Quantum bond vibrations in a C₁₅H₁₁⁺ skeleton with one four-membered ring, one seven-membered ring and one eight-membered ring

In a Su–Schrieffer–Heeger model without Coulomb terms, 14 π electrons in all, each of spin ½, move on 15 carbon atoms, bonded along 1–2–3–4–5–6–7–8–9–10–1, 2–9, 6–15–14–13–12–11–7. The one-electron matrix h has −t on each of the 17 bonds, and each t is the coordinate of its own untruncated oscillator, with the potential (t − 1)²/κ and the quantum ω. In units of an unstrained bond's hopping, κ = 0.5 and ω = 0.1. Enclose the ground energy E, counted from the free oscillators' zero-point energy.

Bounds are rounded outwards (lower ones down, upper ones up), and both terms of a bond's energy are rounded so as to lower it. The tables' gaps come from the printed numbers.

At t = 1, det(x + h) = x¹⁵ − 17x¹³ + 111x¹¹ − 352x⁹ − 2x⁸ + 564x⁷ + 16x⁶ − 430x⁵ − 32x⁴ + 133x³ + 14x² − 12x − 2. The occupied Hückel levels are −2.396, −2.109, −1.630, −1.478, −1.214, −0.621, −0.426, which before rounding give −19.747. A Lewis structure that doubles 1–2, 3–4, 5–6, 7–11, 8–9, 12–13, 14–15, at t = 1.5, gives E ≤ −7·2.5 = −17.5.

At any geometry the electrons' energy is at least −tr|X| − μ, with X = h − μ, and tr|X| ≤ tr(A + XA⁻¹X)/2 for every matrix A > 0. That is quadratic in the t's, so H lies above a set of softened harmonic oscillators. For μ = 0 and a diagonal A, each atom adds −A/2. A bond gains −ct², with c the mean of 1/A on its two atoms, and its ground energy is −c/(1 − κc) + (ω/2)(√(1 − κc) − 1).
A = 2, as in McClelland's bound, gives E ≥ −15·1 − 17(0.6667 + 0.0067) = −26.4478. Better, take A = 1.9 on the eleven atoms with two bonds and 2.3 on the four atoms with three bonds:
seven bonds of type 2–2: c = 10/19, 1 − κc = 14/19, energy −0.7143 − 0.0071
eight bonds of type 2–3: c = 210/437, 1 − κc = 332/437, energy −0.6326 − 0.0065
two bonds of type 3–3: c = 10/23, 1 − κc = 18/23, energy −0.5556 − 0.0058
So E ≥ −(11·1.9 + 4·2.3)/2 − 7·0.7214 − 8·0.6391 − 2·0.5614 = −26.3354.

From above, relaxing the bonds to t = 1 + κp, with p the bond order, moves the levels to −3.04, −2.69, −2.14, −1.92, −1.60, −0.86, −0.65, at an elastic cost of 3.056. From the unrounded levels, that determinant gives E ≤ −22.769, and mixing in states with one phonon and one electron–hole pair gives E ≤ −22.817 (20 ms). The unrounded levels' HOMO–LUMO gap goes from 0.633 to 0.974. The tables give upper minus lower bound relative to the upper bound's gain over Hückel, here 3.070. The choice A = |X|, with μ at the Fermi level, makes the inequality exact at one geometry. At the relaxed one its diagonal is 1.57, 1.87, 1.68, 1.70, 1.65, 1.98, 1.98, 1.65, 1.88, 1.56, 1.67, 1.72, 1.69, 1.72, 1.66. The first two rows are worked above, and each later bound is a separate certificate with a full matrix A.
A | E ≥ | gap
a number | −26.4478 | 118%
by number of bonds | −26.3354 | 115%
|X| with every t ≈ 1.29 | −23.139 | 10%
|X| at the relaxed geometry | −22.983 | 5.4%
optimized (30 ms) | −22.978 | 5.2%

At the relaxed geometry the comparison potential touches the true one and is convex, so for classical nuclei that geometry is the global minimum (to 10⁻⁶ in energy). The optimized A leaves frequencies of 0.55 to 0.89 times ω. Against the determinant it loses 0.209, 2.0% of that in the potential's minimum and 98.0% in zero-point energy, while the phonon admixture gains 0.048. Uncertified:
bonds | Hückel p | relaxed t | mean t in the lower bound
1–2, 5–6 | 0.50 | 1.23 | 1.23
1–10 | 0.65 | 1.37 | 1.36
2–3 | 0.72 | 1.39 | 1.38
2–9 | 0.24 | 1.10 | 1.11
3–4 | 0.54 | 1.24 | 1.25
4–5 | 0.74 | 1.39 | 1.38
6–7 | 0.49 | 1.25 | 1.24
6–15 | 0.58 | 1.30 | 1.29
7–8 | 0.49 | 1.22 | 1.23
7–11 | 0.59 | 1.30 | 1.30
8–9 | 0.75 | 1.40 | 1.39
9–10 | 0.50 | 1.22 | 1.22
11–12 | 0.65 | 1.33 | 1.32
12–13 | 0.64 | 1.32 | 1.32
13–14 | 0.63 | 1.32 | 1.31
14–15 | 0.66 | 1.33 | 1.33

one change | range of relaxed t | E ≥, relaxed A | E ≥, optimized A | E ≤ | gap
ω = 0.03 | as above | −22.834 | −22.833 | −22.784 | 1.6%
ω = 0.3 | as above | −23.409 | −23.372 | −22.898 | 15%
ω = 0.5 | as above | −23.836 | −23.743 | −22.965 | 24%
ω = 1 | as above | −24.902 | −24.598 | −23.096 | 45%
κ = 0.1 | 1.02 to 1.08 | −20.396 | −20.396 | −20.358 | 6.2%
κ = 0.2 | 1.04 to 1.15 | −21.043 | −21.042 | −20.971 | 5.8%
κ = 0.3 | 1.06 to 1.23 | −21.690 | −21.688 | −21.585 | 5.6%
κ = 1.2 | 1.22 to 2.03 | unstable | −27.526 | −27.205 | 4.3%
κ = 1.5 | 1.27 to 2.33 | unstable | −29.504 | −29.127 | 4.0%